Three to six bosons with a Yukawa potential: energy bounds

N bosons move in the three-dimensional continuum at zero total momentum, with H = Σpᵢ²/2m + Σv(rᵢⱼ) and
v(r) = −1.3 exp(−r)/r.
Units are ħ = m = 1. Bound the ground-state energy E for N = 3 to 6, and decide which clusters are stable.

Bounds and ranges are rounded outwards (lower ends down, upper ends up), with pair levels rounded down, and ⟨h⟩ and its terms up. Percentages come from the printed numbers, and those after ≤ are rounded up.

Pair bounds. E is at least the number of pairs times the lowest level of h = −a∇² + v. Dropping each pair's overall motion gives a = 1/(N − 1); the Hall–Post identity Σ(pᵢ − pⱼ)² = NΣpᵢ² − (Σpᵢ)² drops nothing and gives a = 2/N. From above, exp(−Σrᵢⱼ²/2Ns) gives each pair ⟨h⟩ = 3a/4s + ⟨v⟩. Percentages are gaps to the best upper bound, relative to its size.

N = 3. With a ≈ 0.6667, E ≥ 3 × (−0.00973) = −0.02919, but no trial state of negative energy was found.

N = 4. With a ≈ 0.3333, E ≥ 6 × (−0.3607) = −2.1642 (806%); with a = 0.5, E ≥ 6 × (−0.0885) = −0.5310 (122%, 0.01 s). No s was found that makes ⟨h⟩ negative.

N = 5. With a = 0.25, E ≥ 10 × (−0.700) = −7.000 (431%); with a = 0.4, E ≥ 10 × (−0.213) = −2.130 (62%, 0.01 s). At s = 0.605, E ≤ 10 × (0.4959 − 0.5653) = −0.6940; a function of Σrᵢⱼ² reaches −1.0244.

N = 6. With a = 0.2, E ≥ 15 × (−1.068) = −16.020 (327%); with a ≈ 0.3333, E ≥ 15 × (−0.361) = −5.415 (44%, <0.01 s). At s = 0.342, E ≤ 15 × (0.7310 − 0.9119) = −2.7135; a function of Σrᵢⱼ² reaches −3.2179.

Upper bounds from sums of K Gaussians exp(−Σcᵢⱼrᵢⱼ²), symmetrized as needed:
system | K | E ≤ | gap to the best lower bound | time
N = 4 | 4 | −0.2286 | 127% | 0.3 s
N = 4 | 10 | −0.2380 | 123% | 1.2 s
N = 4 | 24 | −0.2389 | 122% | 7.6 s
N = 5 | 1 | −0.694 | 109% | 0.02 s
N = 5 | 2 | −1.261 | 66% | 0.6 s
N = 5 | 6 | −1.314 | 62% | 3.1 s
N = 5 | 14 | −1.318 | 62% | 22 s
N = 6 | 1 | −2.714 | 72% | 0.2 s
N = 6 | 2 | −3.682 | 46% | 7.1 s
N = 6 | 4 | −3.740 | 45% | 22 s
N = 6 | 7 | −3.752 | 44% | 79 s
Bases with ⟨H⟩ ≥ 0 are left out. Temple's inequality is not used, as it needs ⟨H²⟩, which for this potential and these states was not available in closed form.

Uncertified moments, in h's lowest level / in the last trial state:
N | ⟨T⟩ | rms r | R: probability of r < R
4 | 2.542 / 2.022 | 2.269 / 2.214 | 0.58: 0.101 / 0.063; 1.5: 0.482 / 0.423; 4.4: 0.951 / 0.966
5 | 6.914 / 5.873 | 1.464 / 1.382 | 0.41: 0.101 / 0.064; 1: 0.470 / 0.424; 2.8: 0.952 / 0.977
6 | 14.18 / 12.26 | 1.104 / 1.038 | 0.32: 0.099 / 0.062; 0.81: 0.500 / 0.460; 2.1: 0.954 / 0.980
Dividing ⟨h⟩'s excess by h's even-parity gap bounds the chance that a pair is outside that level: (−0.03981 + 0.0885)/0.0885 ≤ 56% for N = 4, (−0.1318 + 0.213)/0.213 ≤ 39% for N = 5 and (−0.2501 + 0.361)/0.361 ≤ 31% for N = 6.

Results. Two particles do not bind. For N = 3, binding is undecided. For N = 4, −0.5310 ≤ E ≤ −0.2389: it is 0.20 to 0.54 below its lowest break-up threshold. For N = 5, −2.130 ≤ E ≤ −1.318: it is 0.78 to 1.9 below its lowest break-up threshold. For N = 6, −5.415 ≤ E ≤ −3.752: it is 1.6 to 4.1 below its lowest break-up threshold.